CH₃⁷⁺ as a chain of two pairs: a lower bound from the local energy of a Jastrow function, built term by term from a shortlist

Two electrons move around these fixed nuclei, with positions (x, y, z) in bohr:
  1: charge 6 at (0, 0, −0.022)
  2: charge 1 at (0, 0, 0.678)
  3: charge 1 at (0, 0, 1.728)
  4: charge 1 at (0, 0, 2.428)
E is the ground-state energy. In atomic units, without the constant repulsion between the nuclei, H = −∇²/2 + V, where ∇ acts on the coordinates of both electrons, u is the distance between them, and V is 1/u plus the sum over electrons and nuclei of −(charge)/(distance). Write Δ for ∇².
A variational calculation with many Gaussians gives −37.246, a little above E (computed). The task is to prove a lower bound without a basis set.

Terms that are alike share a coefficient, and are written as sums:
  Σ is over all the nuclei
  Σ_A is over nucleus 1
  Σ_B is over nucleus 2
  Σ_C is over nucleus 3
  Σ_D is over nucleus 4
  Σ_K is over the pair (1, 2), 0.70 apart
  Σ_L is over the pair (3, 4), 0.70 apart
  Σ_M is over the pair (2, 3), 1.0 apart
Inside a sum, a is an electron's distance from the first nucleus and b from the second. So |∇a| = 1 and Δa = 2/a, and c = ∇a·∇b is the cosine of the angle between the directions to the two nuclei. Also r² = x² + y² + z². A term for one electron stands for its sum over both.
Terms for both electrons depend on u and, inside a sum, on the electrons' distances a₁ and a₂ from the nucleus, on Hylleraas's coordinates s = a₁ + a₂ and t = a₁ − a₂, and on the scalar product h of their positions measured from it. In those terms p = a₁a₂, and c is instead h/p, the cosine of the angle between the electrons. Then
  |∇s|² = 2, |∇t|² = 2, |∇u|² = 2, |∇h|² = (s² + t²)/2, ∇s·∇t = 0, ∇s·∇u = s(1 − c)/u, ∇s·∇h = sc, ∇t·∇u = t(1 + c)/u, ∇t·∇h = −tc, ∇u·∇h = −u, Δs = 2s/p, Δt = −2t/p, Δu = 4/u, Δh = 0.
They may also use g = Σ(1/(0.03 + a²)), with a subscript for the electron.

The local energy of φ = exp(−S) is
  W = Hφ/φ = V + ΔS/2 − |∇S|²/2.
For any state ψ, integration by parts gives ⟨ψ|H − W|ψ⟩ = ∫|∇ψ − ψ∇φ/φ|²/2 ≥ 0, so E ≥ inf W (Barta's inequality). Here S must be finite inside the region. It may have cusps, but no kink across a surface, which would add a delta function to W. W is concave in the coefficients of S, so optimizing them is a convex problem with one constraint for each configuration, and only a few constraints are active. Adding a multiple of f to S changes W at the rate Δf/2 − ∇S·∇f. It can raise the best bound by at most its coefficient times the sum of these rates, weighted by the active constraints' Lagrange multipliers. Limits are for ε → 0⁺. Where W diverges, the constraint is that its leading coefficient is not negative, and the rates are those of that coefficient. The rates use the printed coefficients. Multipliers and optimized values are only computed. The multipliers add up to 1, apart from those where W diverges, and negligible ones are left out. “Proved” means that W ≥ the bound was verified for all configurations by interval arithmetic on boxes, with 1/r as a coordinate far away, and with each pole bounded through its coefficient. In six dimensions that is costly, so only the last S is proved. To keep it affordable, the optimization holds the coefficient of each pole at a nucleus above 0.072, and that of 1/u above 0.15. The proved bound is rounded down, and the gaps and the final percentage come from the printed energies.

Start with S = α Σ_A(a) + β Σ_B(a) + γ Σ_C(a) + δ Σ_D(a), a product of orbitals on all the nuclei. W's poles at the nuclei must not be negative, so α ≥ 6, β ≥ 1, γ ≥ 1 and δ ≥ 1. But far away all the ∇a are parallel, so |∇S|² tends to at least 162, and the best bound is only −81. S needs each cusp only near its own nucleus.

The first new term comes from a scan of logarithms and reciprocals of sums over the nuclei, with constants sized from the charges and the variational calculation. Every candidate in turn is added, with all the coefficients roughly optimized, and one is picked by how much of the gap to the computed E it closes, with a penalty for its length. The other candidates shown are sampled afterwards, favouring those that gain, but leaving out any that beat it or nearly tie.

Round 1. About 220 candidates are tried for a term ηf, including these:
  f = ln(Σ(1/(0.2 + a²))), for which, with m for the sum, ∇m = Σ((−2a/(0.2 + a²)²)∇a), Δm = Σ(8a²/(0.2 + a²)³ − 6/(0.2 + a²)²) and Δf = Δm/m − |∇m|²/m².
  f = ln(Σ_A(exp(−6a)) + Σ_B(exp(−6a)) + 5 Σ_C(exp(−6a)) + Σ_D(exp(−6a))).
  f = ln(Σ(1/(1 + a)⁴)), for which, with m for the sum, ∇m = Σ((−4/(1 + a)⁵)∇a), Δm = Σ(20/(1 + a)⁶ − 8/(a(1 + a)⁵)) and Δf = Δm/m − |∇m|²/m².
  f = ln(Σ_A(exp(−6a)) + 0.5 Σ_B(exp(−6a)) + Σ_C(exp(−6a)) + Σ_D(exp(−6a))).
  f = ln(Σ_A(exp(−6a)) + 0.7 Σ_B(exp(−6a)) + Σ_C(exp(−6a)) + Σ_D(exp(−6a))).
With all the coefficients optimized again:
  f | best η | bound
  ln(Σ(1/(0.2 + a²))) | no gain (meaning under about 1% of what is left to gain)
  ln(Σ_A(exp(−6a)) + Σ_B(exp(−6a)) + 5 Σ_C(exp(−6a)) + Σ_D(exp(−6a))) | −0.27 | −40.5
  ln(Σ(1/(1 + a)⁴)) | −0.44 | −39.9
  ln(Σ_A(exp(−6a)) + 0.5 Σ_B(exp(−6a)) + Σ_C(exp(−6a)) + Σ_D(exp(−6a))) | −0.27 | −40.5
  ln(Σ_A(exp(−6a)) + 0.7 Σ_B(exp(−6a)) + Σ_C(exp(−6a)) + Σ_D(exp(−6a))) | −0.27 | −40.4
Keep ln(Σ(1/(1 + a)⁴)), so that S = α Σ_A(a) + β Σ_B(a) + γ Σ_C(a) + δ Σ_D(a) + η ln(Σ(1/(1 + a)⁴)).
Refined further, the optimum has η ≈ −0.436, δ ≈ 0.304, γ ≈ −0.117, β ≈ −0.188 and α ≈ 4.63, and before rounding gives inf W ≈ −39.9 (computed), which leaves a gap of 2.7 to the computed E.
At the optimum, the active constraints are:
  (1) electron 1 at (0.08, 0, 0.08), 0.13 from nucleus 1; electron 2 at (−0.12, 0, −0.21), 0.22 from nucleus 1; u ≈ 0.35: multiplier 0.69
  (2) electron 1 at (0, 0, −0.13), 0.11 from nucleus 1; electron 2 at (0, 0, 0.82), 0.14 from nucleus 2; u ≈ 0.95: multiplier 0.19
  (3) electron 1 at (0, 0, 0.07), 0.092 from nucleus 1; electron 2 at (0, 0, 2.7), 0.27 from nucleus 4; u ≈ 2.6: multiplier 0.09
  (4) electron 1 at (0, 0, −0.13), 0.11 from nucleus 1; electron 2 at (0, 0, 2.7), 0.27 from nucleus 4; u ≈ 2.8: multiplier 0.03

Later terms often gain nothing until others are there, so a larger search, which is not shown, first makes a shortlist. From about 300 simple terms, sized in the same way, it adds many to S, picking each to reduce the mean square of W's shortfall below a goal near the computed E. It then drops the least useful of them until 10 are left, and repeats the adding and dropping twice more.
The later rounds go back to the S of round 1, and only decide in what order to add these terms, and when to stop. Each optimizes roughly with every unused one, then fully with the three that look best, and keeps the best of those. Their pairs are tried too, and the best pair is kept instead if it does clearly better and none of the three gains much alone. Only then are the pairs shown, without near-ties. A few other terms are drawn at random for comparison. They are never kept, and are left out if they nearly tie with the best of the three, or beat it.

Round 2. The shortlist has 10 candidates for a term ζf, and these look best:
  f = Σ(u/(1 + s)²), Δf = Σ(4/(u(1 + s)²) − 4s(1 − c)/(u(1 + s)³) − 4su/(p(1 + s)³) + 12u/(1 + s)⁴).
  f = ln(Σ_A(exp(−5a)) + 0.03 Σ_B(exp(−5a)) + Σ_C(exp(−5a)) + Σ_D(exp(−5a))).
  f = u/(0.5 + u), Δf = 4/(u(0.5 + u)) − 8/(0.5 + u)² + 4u/(0.5 + u)³.
Others, for comparison:
  f = ln(Σ(1/(1 + a)²)), for which, with m for the sum, ∇m = Σ((−2/(1 + a)³)∇a), Δm = Σ(6/(1 + a)⁴ − 4/(a(1 + a)³)) and Δf = Δm/m − |∇m|²/m².
  f = ln(Σ_A(exp(−5a)) + Σ_B(exp(−5a)) + Σ_C(exp(−5a)) + 0.7 Σ_D(exp(−5a))).
  f = ln(Σ_A(exp(−5a)) + Σ_B(exp(−5a)) + Σ_C(exp(−5a)) + 10 Σ_D(exp(−5a))).
  f = (g₁ − g₂)²/(0.5 + u).
With all the coefficients optimized again:
  f | rates at (1), (2), (3), (4) | weighted sum | best ζ | bound
  Σ(u/(1 + s)²) | −5.8, −5.2, −0.50, 0.075 | −5.0 | −0.22 | −39.16
  ln(Σ_A(exp(−5a)) + 0.03 Σ_B(exp(−5a)) + Σ_C(exp(−5a)) + Σ_D(exp(−5a))) | −3.0, −9.9, −14, −4.2 | −5.3 | −0.28 | −39.01
  u/(0.5 + u) | −5.7, −2.6, −0.0039, −0.54 | −4.4 | −0.21 | −39.14
  ln(Σ(1/(1 + a)²)) | 0.53, −2.1, −2.6, 3.3 | −0.17 | no gain
  ln(Σ_A(exp(−5a)) + Σ_B(exp(−5a)) + Σ_C(exp(−5a)) + 0.7 Σ_D(exp(−5a))) | −0.67, −21, −12, −2.9 | −5.6 | −0.17 | −39.38
  ln(Σ_A(exp(−5a)) + Σ_B(exp(−5a)) + Σ_C(exp(−5a)) + 10 Σ_D(exp(−5a))) | −0.67, −21, −12, −3.4 | −5.6 | −0.18 | −39.37
  (g₁ − g₂)²/(0.5 + u) | 13000, 19000, −7700, 890 | 12000 | 0.0000092 | −39.84
Keep ln(Σ_A(exp(−5a)) + 0.03 Σ_B(exp(−5a)) + Σ_C(exp(−5a)) + Σ_D(exp(−5a))), so that S = α Σ_A(a) + β Σ_B(a) + γ Σ_C(a) + δ Σ_D(a) + η ln(Σ(1/(1 + a)⁴)) + ζ ln(Σ_A(exp(−5a)) + 0.03 Σ_B(exp(−5a)) + Σ_C(exp(−5a)) + Σ_D(exp(−5a))).
Refined further, the optimum has ζ ≈ −0.284, η ≈ −0.178, δ ≈ −0.208, γ ≈ 0.367, β ≈ −0.132 and α ≈ 4.03, and before rounding gives inf W ≈ −39.01 (computed), which leaves a gap of 1.8.
At the optimum, the active constraints are:
  (1) electron 1 at (0.17, 0, 0.1), 0.21 from nucleus 1; electron 2 at (−0.25, 0, −0.18), 0.30 from nucleus 1; u ≈ 0.50: multiplier 0.995
  (2) electron 1 at (0, 0, 0.77), 0.092 from nucleus 2; electron 2 at (0, 0, −0.14), 0.12 from nucleus 1; u ≈ 0.91: multiplier 0.005
  (3) electron 1 at (ε, 0, −0.022), on nucleus 1; electron 2 at (0.57, 0, 0.08), 0.58 from nucleus 1; u ≈ 0.58: εW → α − 3.5η − 4.99ζ − 6 (to three digits), multiplier 3.6

Round 3. The shortlist has nine candidates for a term κf, and these look best:
  f = u/(0.5 + u).
  f = u/(0.3 + u), Δf = 4/(u(0.3 + u)) − 8/(0.3 + u)² + 4u/(0.3 + u)³.
  f = Σ(u/(1 + s)²).
Others, for comparison:
  f = Σ_A(1/((0.03 + a₁²)(0.03 + a₂²))).
  f = Σ_L(a/(0.5 + b)), Δf = Σ_L(2/(a(0.5 + b)) − 2a/(b(0.5 + b)²) − 2c/(0.5 + b)² + 2a/(0.5 + b)³).
  f = Σ_B(√(0.01 + a²)), Δf = Σ_B(3/√(0.01 + a²) − a²/((0.01 + a²)√(0.01 + a²))).
  f = Σ_B(ln(0.01 + a²)), Δf = Σ_B(6/(0.01 + a²) − 4a²/(0.01 + a²)²).
With all the coefficients optimized again:
  f | rates at (1), (2), (3) | weighted sum | best κ | bound
  u/(0.5 + u) | −4.8, −2.6, 0 | −4.8 | −0.17 | −38.36
  u/(0.3 + u) | −4.8, −2.2, 0 | −4.8 | −0.13 | −38.45
  Σ(u/(1 + s)²) | −4.8, −6.1, −0.29 | −5.9 | −0.11 | −38.51
  Σ_A(1/((0.03 + a₁²)(0.03 + a₂²))) | 6200, 240, 0 | 6200 | 0.000058 | −38.86
  Σ_L(a/(0.5 + b)) | 0.00035, 0.85, 0 | 0.0046 | no gain
  Σ_B(√(0.01 + a²)) | 0.063, 1.1, 0 | 0.068 | no gain
  Σ_B(ln(0.01 + a²)) | −0.093, 48, 0 | 0.15 | no gain
Keep u/(0.5 + u), so that S = α Σ_A(a) + β Σ_B(a) + γ Σ_C(a) + δ Σ_D(a) + η ln(Σ(1/(1 + a)⁴)) + ζ ln(Σ_A(exp(−5a)) + 0.03 Σ_B(exp(−5a)) + Σ_C(exp(−5a)) + Σ_D(exp(−5a))) + κu/(0.5 + u).
Refined further, the optimum has κ ≈ −0.176, ζ ≈ −0.277, η ≈ −0.252, δ ≈ 0.29, γ ≈ −0.202, β ≈ −0.0821 and α ≈ 3.85, and before rounding gives inf W ≈ −38.37 (computed), which leaves a gap of 1.1.
At the optimum, the active constraints are:
  (1) electron 1 at (0.084, 0, 0.019), 0.093 from nucleus 1; electron 2 at (0.508, 0, 0.121), 0.53 from nucleus 1; u ≈ 0.44: multiplier 0.543
  (2) electron 1 at (0.04, 0, 0.12), 0.15 from nucleus 1; electron 2 at (−0.08, 0, −0.42), 0.41 from nucleus 1; u ≈ 0.55: multiplier 0.27
  (3) electron 1 at (0, 0, −0.12), 0.098 from nucleus 1; electron 2 at (0.01, 0, −0.56), 0.54 from nucleus 1; u ≈ 0.44: multiplier 0.18
  (4) electron 1 at (0, 0, 0.08), 0.10 from nucleus 1; electron 2 at (0, 0, 0.82), 0.14 from nucleus 2; u ≈ 0.74: multiplier 0.007

Round 4. The shortlist has eight candidates for a term νf, and these look best:
  f = Σ_A(t²/(1 + s + u)²), Δf = Σ_A(4/(1 + s + u)² − 4t²/(p(1 + s + u)²) − 8t²(2 + c)/(u(1 + s + u)³) − 4st²/(p(1 + s + u)³) + 12st²(1 − c)/(u(1 + s + u)⁴) + 24t²/(1 + s + u)⁴).
  f = Σ_A(t²/(0.2 + s + u)), Δf = Σ_A(4/(0.2 + s + u) − 4t²/(p(0.2 + s + u)) − 4t²(2 + c)/(u(0.2 + s + u)²) − 2st²/(p(0.2 + s + u)²) + 4st²(1 − c)/(u(0.2 + s + u)³) + 8t²/(0.2 + s + u)³).
  f = Σ_A(t²/(0.5 + u)²), Δf = Σ_A(4/(0.5 + u)² − 4t²/(p(0.5 + u)²) − 8t²(2 + c)/(u(0.5 + u)³) + 12t²/(0.5 + u)⁴).
Others, for comparison:
  f = ln(Σ_A(exp(−6a)) + Σ_B(exp(−6a)) + Σ_C(exp(−6a)) + 0.1 Σ_D(exp(−6a))).
  f = Σ_B(t²/((0.3 + s)(0.3 + u))).
  f = ln(Σ_A(exp(−3a)) + Σ_B(exp(−3a)) + Σ_C(exp(−3a)) + 5 Σ_D(exp(−3a))).
With all the coefficients optimized again:
  f | rates at (1), (2), (3), (4) | weighted sum | best ν | bound
  Σ_A(t²/(1 + s + u)²) | −1.8, 0.15, −1.6, −1.7 | −1.2 | −0.22 | −38.12
  Σ_A(t²/(0.2 + s + u)) | −5.6, 0.39, −5.2, −6.1 | −3.9 | −0.070 | −38.13
  Σ_A(t²/(0.5 + u)²) | −11, 0.93, −11, −9.9 | −7.8 | −0.035 | −38.10
  ln(Σ_A(exp(−6a)) + Σ_B(exp(−6a)) + Σ_C(exp(−6a)) + 0.1 Σ_D(exp(−6a))) | −4.0, 16, 0.16, −33 | 1.9 | 0.014 | −38.35
  Σ_B(t²/((0.3 + s)(0.3 + u))) | 0.83, −6.0, −0.045, 5.0 | −1.1 | −0.033 | −38.35
  ln(Σ_A(exp(−3a)) + Σ_B(exp(−3a)) + Σ_C(exp(−3a)) + 5 Σ_D(exp(−3a))) | −2.2, 6.2, 3.1, −15 | 0.93 | 0.091 | −38.32
Keep Σ_A(t²/(0.5 + u)²), so that S = α Σ_A(a) + β Σ_B(a) + γ Σ_C(a) + δ Σ_D(a) + η ln(Σ(1/(1 + a)⁴)) + ζ ln(Σ_A(exp(−5a)) + 0.03 Σ_B(exp(−5a)) + Σ_C(exp(−5a)) + Σ_D(exp(−5a))) + κu/(0.5 + u) + ν Σ_A(t²/(0.5 + u)²).
Refined further, the optimum has ν ≈ −0.0352, κ ≈ −0.213, ζ ≈ −0.28, η ≈ −0.23, δ ≈ 0.158, γ ≈ −0.0682, β ≈ −0.0731 and α ≈ 3.87, and before rounding gives inf W ≈ −38.1 (computed), which leaves a gap of 0.85.
At the optimum, the active constraints with the largest multipliers, apart from those where W diverges, are:
  (1) electron 1 at (0.14, 0, 0.07), 0.17 from nucleus 1; electron 2 at (−0.32, 0, −0.26), 0.40 from nucleus 1; u ≈ 0.57: multiplier 0.882
  (2) electron 1 at (0.06, 0, 0.06), 0.10 from nucleus 1; electron 2 at (0.46, 0, 0.53), 0.48 from nucleus 2; u ≈ 0.62: multiplier 0.06
  (3) electron 1 at (0.09, 0, 0.01), 0.096 from nucleus 1; electron 2 at (0.48, 0, 0.09), 0.49 from nucleus 1; u ≈ 0.40: multiplier 0.03
  (4) electron 1 at (0, 0, −0.11), 0.088 from nucleus 1; electron 2 at (0, 0, −0.51), 0.49 from nucleus 1; u ≈ 0.40: multiplier 0.02

Round 5. The shortlist has seven candidates for a term τf, and these look best:
  f = Σ(u/(1 + s)), Δf = Σ(4/(u(1 + s)) − 2s(1 − c)/(u(1 + s)²) − 2su/(p(1 + s)²) + 4u/(1 + s)³).
  f = Σ(u/(1 + s)²).
  f = u/(0.3 + u).
Others, for comparison:
  f = Σ_K(ln(a + b)), Δf = Σ_K(2/(a(a + b)) + 2/(b(a + b)) − 2(1 + c)/(a + b)²).
  f = Σ_A(h/(0.3 + s)²), Δf = Σ_A(−4hs/(p(0.3 + s)³) − 4sc/(0.3 + s)³ + 12h/(0.3 + s)⁴).
With all the coefficients optimized again:
  f | best τ | bound
  Σ(u/(1 + s)) | −0.063 | −37.87
  Σ(u/(1 + s)²) | −0.14 | −37.99
  u/(0.3 + u) | 0.27 | −37.83
  Σ_K(ln(a + b)) | 0.032 | −38.06
  Σ_A(h/(0.3 + s)²) | 0.071 | −37.92
Keep u/(0.3 + u), so that S = α Σ_A(a) + β Σ_B(a) + γ Σ_C(a) + δ Σ_D(a) + η ln(Σ(1/(1 + a)⁴)) + ζ ln(Σ_A(exp(−5a)) + 0.03 Σ_B(exp(−5a)) + Σ_C(exp(−5a)) + Σ_D(exp(−5a))) + κu/(0.5 + u) + ν Σ_A(t²/(0.5 + u)²) + τu/(0.3 + u).
Refined further, the optimum has τ ≈ 0.275, ν ≈ −0.123, κ ≈ −0.573, ζ ≈ −0.404, η ≈ −0.203, δ ≈ −0.109, γ ≈ 0.272, β ≈ −0.139 and α ≈ 3.35, and before rounding gives inf W ≈ −37.83 (computed), which leaves a gap of 0.58.
At the optimum, the active constraints are:
  (1) electron 1 at (0.14, 0, 0.14), 0.21 from nucleus 1; electron 2 at (−0.18, 0, −0.28), 0.31 from nucleus 1; u ≈ 0.53: multiplier 0.47
  (2) electron 1 at (0.125, 0.001, −0.029), 0.13 from nucleus 1; electron 2 at (0.259, 0, 0.12), 0.30 from nucleus 1; u ≈ 0.20: multiplier 0.38
  (3) electron 1 at (−0.1, 0, −0.15), 0.16 from nucleus 1; electron 2 at (0.66, 0, 0.45), 0.70 from nucleus 2; u ≈ 0.97: multiplier 0.11
  (4) electron 1 at (0, 0, −0.15), 0.13 from nucleus 1; electron 2 at (0, 0, 3.3), 0.87 from nucleus 4; u ≈ 3.5: multiplier 0.02
  (5) electron 1 at (0, 0, −0.14), 0.12 from nucleus 1; electron 2 at (0.1, 0, −0.32), 0.31 from nucleus 1; u ≈ 0.21: multiplier 0.02
  (6) electron 1 at (ε, 0, −0.022), on nucleus 1; electron 2 at (1/ε, 0, 0.1/ε), far away: εW → α − 3.5η − 4.99ζ − 6 (to three digits), multiplier 2.2

Round 6. The shortlist has six candidates for a term ξf, and these look best:
  f = Σ(u/(1 + s)).
  f = Σ_A(t²/(1 + s + u)²).
  f = Σ_K(ln(0.01 + ab)), Δf = Σ_K(2a/(b(0.01 + ab)) + 2b/(a(0.01 + ab)) + 2c/(0.01 + ab) − a²/(0.01 + ab)² − b²/(0.01 + ab)² − 2abc/(0.01 + ab)²).
Others, for comparison:
  f = Σ_A(1/(0.2 + s)), Δf = Σ_A(4/(0.2 + s)³ − 2s/(p(0.2 + s)²)).
  f = Σ_M(ln(0.03 + ab)), Δf = Σ_M(2a/(b(0.03 + ab)) + 2b/(a(0.03 + ab)) + 2c/(0.03 + ab) − a²/(0.03 + ab)² − b²/(0.03 + ab)² − 2abc/(0.03 + ab)²).
With all the coefficients optimized again:
  f | rates at (1), (2), (3), (4), (5), (6) | weighted sum | best ξ | bound
  Σ(u/(1 + s)) | −11, 14, −10, −4.1, 14, 0 | −0.75 | −0.035 | −37.81
  Σ_A(t²/(1 + s + u)²) | 0.43, −0.043, 0.17, −0.0089, −0.35, 0 | 0.20 | 0.46 | −37.79
  Σ_K(ln(0.01 + ab)) | −24, −24, −30, −23, −36, 70 | 130 | 0.00085 | −37.77
  Σ_A(1/(0.2 + s)) | 12, 9.0, 4.1, 0.33, 8.8, 0 | 9.7 | no gain
  Σ_M(ln(0.03 + ab)) | 2.28, 1.55, −11.2, −15.2, −17.5, 0 | −0.23 | no gain
Keep Σ_K(ln(0.01 + ab)), so that S = α Σ_A(a) + β Σ_B(a) + γ Σ_C(a) + δ Σ_D(a) + η ln(Σ(1/(1 + a)⁴)) + ζ ln(Σ_A(exp(−5a)) + 0.03 Σ_B(exp(−5a)) + Σ_C(exp(−5a)) + Σ_D(exp(−5a))) + κu/(0.5 + u) + ν Σ_A(t²/(0.5 + u)²) + τu/(0.3 + u) + ξ Σ_K(ln(0.01 + ab)).
Refined further, the optimum has ξ ≈ 0.000893, τ ≈ 0.239, ν ≈ −0.129, κ ≈ −0.525, ζ ≈ −0.407, η ≈ −0.192, δ ≈ −0.117, γ ≈ 0.284, β ≈ −0.139 and α ≈ 3.3, and before rounding gives inf W ≈ −37.77 (computed), which leaves a gap of 0.52.
At the optimum, the active constraints are:
  (1) electron 1 at (−0.07, 0, −0.13), 0.13 from nucleus 1; electron 2 at (0.61, 0, 0.48), 0.64 from nucleus 2; u ≈ 0.91: multiplier 0.34
  (2) electron 1 at (0, 0, 0.17), 0.19 from nucleus 1; electron 2 at (0, 0, −0.23), 0.21 from nucleus 1; u ≈ 0.40: multiplier 0.3
  (3) electron 1 at (0.099, 0, −0.004), 0.10 from nucleus 1; electron 2 at (0.154, 0, 0.17), 0.25 from nucleus 1; u ≈ 0.18: multiplier 0.29
  (4) electron 1 at (0, 0, −0.11), 0.088 from nucleus 1; electron 2 at (0.03, 0, −0.28), 0.26 from nucleus 1; u ≈ 0.17: multiplier 0.05
  (5) electron 1 at (0, 0, −0.12), 0.098 from nucleus 1; electron 2 at (0, 0, 3.3), 0.87 from nucleus 4; u ≈ 3.4: multiplier 0.02
  (6) electron 1 at (ε, 0, −0.022), on nucleus 1; electron 2 at (1/ε, 0, −0.2/ε), far away: εW → α − 3.5η − 4.99ζ + 70ξ − 6 (to three digits), multiplier 0.28

Round 7. The shortlist has five candidates for a term θf, and these look best:
  f = Σ_A(t²/(1 + s + u)²).
  f = ln(Σ(1/(0.3 + a)²)), for which, with m for the sum, ∇m = Σ((−2/(0.3 + a)³)∇a), Δm = Σ(6/(0.3 + a)⁴ − 4/(a(0.3 + a)³)) and Δf = Δm/m − |∇m|²/m².
  f = Σ(u/(1 + s)).
Others, for comparison:
  f = Σ_B(u²/(0.2 + s)³), Δf = Σ_B(12/(0.2 + s)³ − 12s(1 − c)/(0.2 + s)⁴ − 6su²/(p(0.2 + s)⁴) + 24u²/(0.2 + s)⁵).
  f = ln(Σ_A(exp(−6a)) + Σ_B(exp(−6a)) + Σ_C(exp(−6a)) + 0.03 Σ_D(exp(−6a))).
With all the coefficients optimized again:
  f | rates at (1), (2), (3), (4), (5), (6) | weighted sum | best θ | bound
  Σ_A(t²/(1 + s + u)²) | −0.10, 0.61, −0.085, −0.72, −0.36, 0 | 0.081 | 0.24 | −37.76
  ln(Σ(1/(0.3 + a)²)) | 5.0, 11, −3.7, −4.8, −2.8, −5.9 | 2.0 | 0.077 | −37.68
  Σ(u/(1 + s)) | −11, −10, 14, 18, −4.6, 0 | −1.9 | −0.049 | −37.72
  Σ_B(u²/(0.2 + s)³) | −1.27, −0.713, 1.74, 0.918, 0.491, 0 | −0.085 | no gain
  ln(Σ_A(exp(−6a)) + Σ_B(exp(−6a)) + Σ_C(exp(−6a)) + 0.03 Σ_D(exp(−6a))) | 7.49, 9.55, −12.5, −18.4, 4.68, −5.91 | −0.69 | no gain
Keep ln(Σ(1/(0.3 + a)²)), so that S = α Σ_A(a) + β Σ_B(a) + γ Σ_C(a) + δ Σ_D(a) + η ln(Σ(1/(1 + a)⁴)) + ζ ln(Σ_A(exp(−5a)) + 0.03 Σ_B(exp(−5a)) + Σ_C(exp(−5a)) + Σ_D(exp(−5a))) + κu/(0.5 + u) + ν Σ_A(t²/(0.5 + u)²) + τu/(0.3 + u) + ξ Σ_K(ln(0.01 + ab)) + θ ln(Σ(1/(0.3 + a)²)).
Refined further, the optimum has θ ≈ 0.0785, ξ ≈ 0.00295, τ ≈ 0.299, ν ≈ −0.151, κ ≈ −0.594, ζ ≈ −0.448, η ≈ −0.302, δ ≈ 0.225, γ ≈ −0.138, β ≈ −0.0777 and α ≈ 3.04, and before rounding gives inf W ≈ −37.68 (computed), which leaves a gap of 0.43.
At the optimum, the active constraints are:
  (1) electron 1 at (0.13, 0, 0.07), 0.16 from nucleus 1; electron 2 at (−0.38, 0, −0.49), 0.60 from nucleus 1; u ≈ 0.76: multiplier 0.453
  (2) electron 1 at (0.098, 0.001, −0.051), 0.10 from nucleus 1; electron 2 at (0.197, 0, 0.112), 0.24 from nucleus 1; u ≈ 0.19: multiplier 0.39
  (3) electron 1 at (−0.11, 0, −0.1), 0.13 from nucleus 1; electron 2 at (0.58, 0, 0.47), 0.62 from nucleus 2; u ≈ 0.89: multiplier 0.12
  (4) electron 1 at (0, 0, −0.06), 0.038 from nucleus 1; electron 2 at (0, 0, 3.6), 1.2 from nucleus 4; u ≈ 3.7: multiplier 0.03
  (5) electron 1 at (0, 0, −0.008), 0.014 from nucleus 1; electron 2 at (0.1/ε, 0, −1/ε), far away: multiplier 0.007

Round 8. The shortlist has four candidates for a term ωf, and these look best:
  f = Σ_A(t²/(1 + s + u)²).
  f = Σ(u/(1 + s)).
  f = Σ_A(t²/(0.2 + s + u)).
Others, for comparison:
  f = Σ_A(ln(0.01 + a²)), Δf = Σ_A(6/(0.01 + a²) − 4a²/(0.01 + a²)²).
  f = Σ(t⁴/(0.3 + s)⁴), Δf = Σ(24t²/(0.3 + s)⁴ − 8t⁴/(p(0.3 + s)⁴) − 8st⁴/(p(0.3 + s)⁵) + 40t⁴/(0.3 + s)⁶).
  f = Σ_A(√(0.1 + a²)), Δf = Σ_A(3/√(0.1 + a²) − a²/((0.1 + a²)√(0.1 + a²))).
One term drawn for comparison is left out, because its weighted sum of rates is unreliable.
With all the coefficients optimized again:
  f | rates at (1), (2), (3), (4), (5) | weighted sum | best ω | bound
  Σ_A(t²/(1 + s + u)²) | 0.095, 0.059, −0.028, −2.7, 0 | −0.018 | no gain
  Σ(u/(1 + s)) | −10, 11, −11, −6.9, 0 | −1.8 | −0.038 | −37.62
  Σ_A(t²/(0.2 + s + u)) | −0.063, 0.23, −0.80, −25, −83 | −1.4 | −0.072 | −37.64
  Σ_A(ln(0.01 + a²)) | −23, 17, −8.4, 200, 270 | 3.1 | 0.0073 | −37.67
  Σ(t⁴/(0.3 + s)⁴) | 1.4, 1.1, 1.5, −26, 0 | 0.46 | no gain
  Σ_A(√(0.1 + a²)) | −2.0, 2.6, −1.7, −1.4, −0.81 | −0.14 | −0.25 | −37.65
Keep Σ(u/(1 + s)), so that S = α Σ_A(a) + β Σ_B(a) + γ Σ_C(a) + δ Σ_D(a) + η ln(Σ(1/(1 + a)⁴)) + ζ ln(Σ_A(exp(−5a)) + 0.03 Σ_B(exp(−5a)) + Σ_C(exp(−5a)) + Σ_D(exp(−5a))) + κu/(0.5 + u) + ν Σ_A(t²/(0.5 + u)²) + τu/(0.3 + u) + ξ Σ_K(ln(0.01 + ab)) + θ ln(Σ(1/(0.3 + a)²)) + ω Σ(u/(1 + s)).
Refined further, the optimum has ω ≈ −0.0387, θ ≈ 0.0767, ξ ≈ 0.00399, τ ≈ 0.129, ν ≈ −0.165, κ ≈ −0.345, ζ ≈ −0.464, η ≈ −0.278, δ ≈ 0.0547, γ ≈ 0.0671, β ≈ −0.112 and α ≈ 3.02, and before rounding gives inf W ≈ −37.62 (computed), which leaves a gap of 0.37.
At the optimum, the active constraints with the largest multipliers are:
  (1) electron 1 at (0, 0, −0.18), 0.16 from nucleus 1; electron 2 at (0.47, 0, 0.11), 0.49 from nucleus 1; u ≈ 0.55: multiplier 0.31
  (2) electron 1 at (0.019, 0.123, 0.054), 0.15 from nucleus 1; electron 2 at (0.224, 0, 0.12), 0.27 from nucleus 1; u ≈ 0.25: multiplier 0.25
  (3) electron 1 at (0.14, 0, 0.06), 0.16 from nucleus 1; electron 2 at (−0.02, 0, −0.56), 0.54 from nucleus 1; u ≈ 0.64: multiplier 0.16
  (4) electron 1 at (0.12, 0, −0.07), 0.13 from nucleus 1; electron 2 at (0.2, 0, 0.15), 0.26 from nucleus 1; u ≈ 0.23: multiplier 0.09

Round 9. The shortlist has three candidates for a term σf:
  f = Σ(u/(1 + s)²).
  f = Σ_A(t²/(1 + s + u)²).
  f = Σ_A(t²/(0.2 + s + u)).
Others, for comparison:
  f = Σ_K(b/(0.2 + a)), Δf = Σ_K(2/(b(0.2 + a)) − 2b/(a(0.2 + a)²) − 2c/(0.2 + a)² + 2b/(0.2 + a)³).
  f = Σ_A(1/((0.2 + a₁²)(0.2 + a₂²))).
  f = Σ_C(ln(0.5 + a)), Δf = Σ_C(2/(a(0.5 + a)) − 1/(0.5 + a)²).
With all the coefficients optimized again:
  f | best σ | bound
  Σ(u/(1 + s)²) | 0.26 | −37.48
  Σ_A(t²/(1 + s + u)²) | no gain
  Σ_A(t²/(0.2 + s + u)) | −0.045 | −37.59
  Σ_K(b/(0.2 + a)) | no gain
  Σ_A(1/((0.2 + a₁²)(0.2 + a₂²))) | no gain
  Σ_C(ln(0.5 + a)) | 0.43 | −37.61
Keep Σ(u/(1 + s)²), so that S = α Σ_A(a) + β Σ_B(a) + γ Σ_C(a) + δ Σ_D(a) + η ln(Σ(1/(1 + a)⁴)) + ζ ln(Σ_A(exp(−5a)) + 0.03 Σ_B(exp(−5a)) + Σ_C(exp(−5a)) + Σ_D(exp(−5a))) + κu/(0.5 + u) + ν Σ_A(t²/(0.5 + u)²) + τu/(0.3 + u) + ξ Σ_K(ln(0.01 + ab)) + θ ln(Σ(1/(0.3 + a)²)) + ω Σ(u/(1 + s)) + σ Σ(u/(1 + s)²).
Refined further, the optimum has σ ≈ 0.26, ω ≈ −0.136, θ ≈ 0.0986, ξ ≈ 0.00467, τ ≈ 0.165, ν ≈ −0.158, κ ≈ −0.452, ζ ≈ −0.415, η ≈ −0.292, δ ≈ −0.0203, γ ≈ 0.174, β ≈ −0.135 and α ≈ 3.33, and before rounding gives inf W ≈ −37.484 (computed), which leaves a gap of 0.24.
At the optimum, the active constraints with the largest multipliers, apart from those where W diverges, are:
  (1) electron 1 at (−0.09, 0, 0.1), 0.15 from nucleus 1; electron 2 at (0.38, 0, 0.16), 0.42 from nucleus 1; u ≈ 0.47: multiplier 0.49
  (2) electron 1 at (0, 0, −0.17), 0.15 from nucleus 1; electron 2 at (0.2, 0, −0.27), 0.32 from nucleus 1; u ≈ 0.22: multiplier 0.18
  (3) electron 1 at (0.12, 0, −0.12), 0.15 from nucleus 1; electron 2 at (0.33, 0, 0.03), 0.33 from nucleus 1; u ≈ 0.26: multiplier 0.16
  (4) electron 1 at (−0.01, 0, −0.17), 0.15 from nucleus 1; electron 2 at (0.47, 0, −0.18), 0.50 from nucleus 1; u ≈ 0.48: multiplier 0.06

Round 10. The shortlist has two candidates for a term λf:
  f = Σ_A(t²/(0.2 + s + u)).
  f = Σ_A(t²/(1 + s + u)²).
Another, for comparison:
  f = Σ(t²/(0.2 + s)), Δf = Σ(4/(0.2 + s) − 4t²/(p(0.2 + s)) − 2st²/(p(0.2 + s)²) + 4t²/(0.2 + s)³).
With all the coefficients optimized again:
  f | best λ | bound
  Σ_A(t²/(0.2 + s + u)) | −0.015 | −37.475
  Σ_A(t²/(1 + s + u)²) | 0.11 | −37.477
  Σ(t²/(0.2 + s)) | no gain
One pair, as λf + μg:
  f | g | best λ, μ | bound
  Σ_A(t²/(0.2 + s + u)) | Σ_A(t²/(1 + s + u)²) | −0.26, 1.1 | −37.443
Keep Σ_A(t²/(0.2 + s + u)) and Σ_A(t²/(1 + s + u)²), so that S = α Σ_A(a) + β Σ_B(a) + γ Σ_C(a) + δ Σ_D(a) + η ln(Σ(1/(1 + a)⁴)) + ζ ln(Σ_A(exp(−5a)) + 0.03 Σ_B(exp(−5a)) + Σ_C(exp(−5a)) + Σ_D(exp(−5a))) + κu/(0.5 + u) + ν Σ_A(t²/(0.5 + u)²) + τu/(0.3 + u) + ξ Σ_K(ln(0.01 + ab)) + θ ln(Σ(1/(0.3 + a)²)) + ω Σ(u/(1 + s)) + σ Σ(u/(1 + s)²) + λ Σ_A(t²/(0.2 + s + u)) + μ Σ_A(t²/(1 + s + u)²).
Refined further, the optimum has μ ≈ 1.11, λ ≈ −0.262, σ ≈ 0.199, ω ≈ −0.109, θ ≈ 0.0837, ξ ≈ 0.003, τ ≈ 0.157, ν ≈ −0.206, κ ≈ −0.444, ζ ≈ −0.325, η ≈ −0.269, δ ≈ −0.0795, γ ≈ 0.25, β ≈ −0.149 and α ≈ 3.79, and before rounding gives inf W ≈ −37.443 (computed), which leaves a gap of 0.20.

With the coefficients rounded one at a time, optimizing the rest again, and with room left for the interval arithmetic,
  S = 3.731 Σ_A(a) − 0.147 Σ_B(a) + 0.27 Σ_C(a) − 0.1 Σ_D(a) − 0.26 ln(Σ(1/(1 + a)⁴)) − 0.34 ln(Σ_A(exp(−5a)) + 0.03 Σ_B(exp(−5a)) + Σ_C(exp(−5a)) + Σ_D(exp(−5a))) − 0.447u/(0.5 + u) − 0.207 Σ_A(t²/(0.5 + u)²) + 0.16u/(0.3 + u) + 0.003 Σ_K(ln(0.01 + ab)) + 0.08 ln(Σ(1/(0.3 + a)²)) − 0.11 Σ(u/(1 + s)) + 0.2 Σ(u/(1 + s)²) − 0.23 Σ_A(t²/(0.2 + s + u)) + Σ_A(t²/(1 + s + u)²)
is proved to give E ≥ −37.51. Less room was tried first, but a trial run of the proof failed or looked too costly. Without the electrons' repulsion the energy would be −40.84 (computed), so the bound recovers about 93% of what the repulsion adds.